Bottom of the lowest band, from local energies, in a centred rectangular lattice with plane group c2mm

A particle in the infinite continuum has H = −∇² + V, where

V = −2.5 C₁ + 3 C₂
C₁ = cos 2x
C₂ = cos 3x cos y

The coordinates are the phases bᵢ·r of the conventional cell's reciprocal basis, so ∇² = ∂x² + 2∂y², with energies in units of ħ²b₁²/2m. Reciprocal vectors G = (h, j) have integer entries with h + j even, and |G|² = h² + 2j². Bound the least energy E₀, which is measured from V's mean.

Bounds are rounded outwards (lower ones down, upper ones up). Percentages come from the printed numbers.

Term by term, V ≥ v = −(2.5×1 + 3×1) = −5.5. To improve on E₀ ≥ −5.5, write H = (∇ + ∇S)†·(∇ + ∇S) + ε, with S real and periodic. Here ε = V + ∇²S − |∇S|² is the local energy of exp(−S). The first term is nonnegative and annihilates exp(−S), so min ε ≤ E₀ ≤ max ε (Barta).

Build S from C₁ and C₂. Each symmetrized wave C below has −∇²C = tC, so its coefficient in ∇Cᵢ·∇Cⱼ is that in CᵢCⱼ times (tᵢ + tⱼ − t)/2.

wave | t | size at most
C₁ | 4 | 1
C₂ | 11 | 1
C₃ = cos x cos y | 3 | 1
C₄ = cos 2y | 8 | 1
C₅ = cos 4x | 16 | 1
C₆ = cos 5x cos y | 27 | 1
C₇ = cos 6x | 36 | 1
C₈ = cos 6x cos 2y | 44 | 1

C₁² = 1/2 + (1/2) C₅, so |∇C₁|² = 2 − 2 C₅
C₁C₂ = (1/2) C₃ + (1/2) C₆, so ∇C₁·∇C₂ = 3 C₃ − 3 C₆
C₂² = 1/4 + (1/4) C₄ + (1/4) C₇ + (1/4) C₈, so |∇C₂|² = 11/4 + (7/4) C₄ − (7/4) C₇ − (11/4) C₈

For S = s₁C₁ + s₂C₂, ε has mean −2 s₁² − 2.75 s₂², and its terms include C₁ times −2.5 − 4 s₁ and C₂ times 3 − 11 s₂.

The coefficients −0.625 and 3/11 would make ∇²S cancel V. Tuned for a term-by-term estimate, S = −0.091 C₁ + 0.27 C₂ gives
ε = −0.217037 − 2.136 C₁ + 0.03 C₂ + 0.14742 C₃ − 0.127575 C₄ + 0.016562 C₅ − 0.14742 C₆ + 0.127575 C₇ + 0.200475 C₈.
The waves add up to at most 2.9331 in size, so E₀ ≥ −3.151.

Tuned for the true minimum, S = −0.52 C₁ + 0.14 C₂ gives
ε = −0.5947 − 0.42 C₁ + 1.46 C₂ + 0.4368 C₃ − 0.0343 C₄ + 0.5408 C₅ − 0.4368 C₆ + 0.0343 C₇ + 0.0539 C₈.
At (0, π), ε ≈ −1.880, and subdivision proves −2.121 ≤ ε ≤ 1.39 everywhere.

Since min ε is concave in S, it can be maximized numerically, and then proved by subdivision. The listed waves join S in order of their terms' sizes in the last ε above. The shortfall is measured from the upper end of −0.99241 ≤ E₀ ≤ −0.99240, which Ritz's method and a Schur complement give in 475 fully symmetric functions (the ground state is positive, so it has that symmetry).

waves in S | rounded coefficients of C₁, C₂ | E₀ ≥ | relative shortfall | time
C₁ and C₂ | −0.52, 0.13 | −2.121 | 114% | 40 ms
+ C₃, C₅ | −0.48, 0.18 | −1.427 | 44% | 43 ms
+ C₄, C₆, C₇, C₈ | −0.55, 0.20 | −1.165 | 17% | 60 ms
+ 8 more from the previous row's ε | −0.61, 0.21 | −1.018 | 2.6% | 0.2 s
+ 16 more from the previous row's ε | −0.61, 0.21 | −0.9946 | 0.22% | 0.9 s

Add one wave to C₁ and C₂ and optimize again. C₃ with a rounded coefficient of 0.33 gives E₀ ≥ −1.508 (removing 54% of the shortfall), C₄ with −0.054 gives −1.756 (32%), C₅ with 0.065 gives −1.769 (31%), C₆ with −0.034 gives −1.774 (31%), C₇ with 0.011 gives −1.871 (22%) and C₈ with 0.0097 gives −1.871 (22%).

Second-order perturbation theory gives −2.5²×(1/2)/4 − 3²×(1/4)/11 ≈ −0.9858, which is provably too high, by about 0.67% of |E₀|.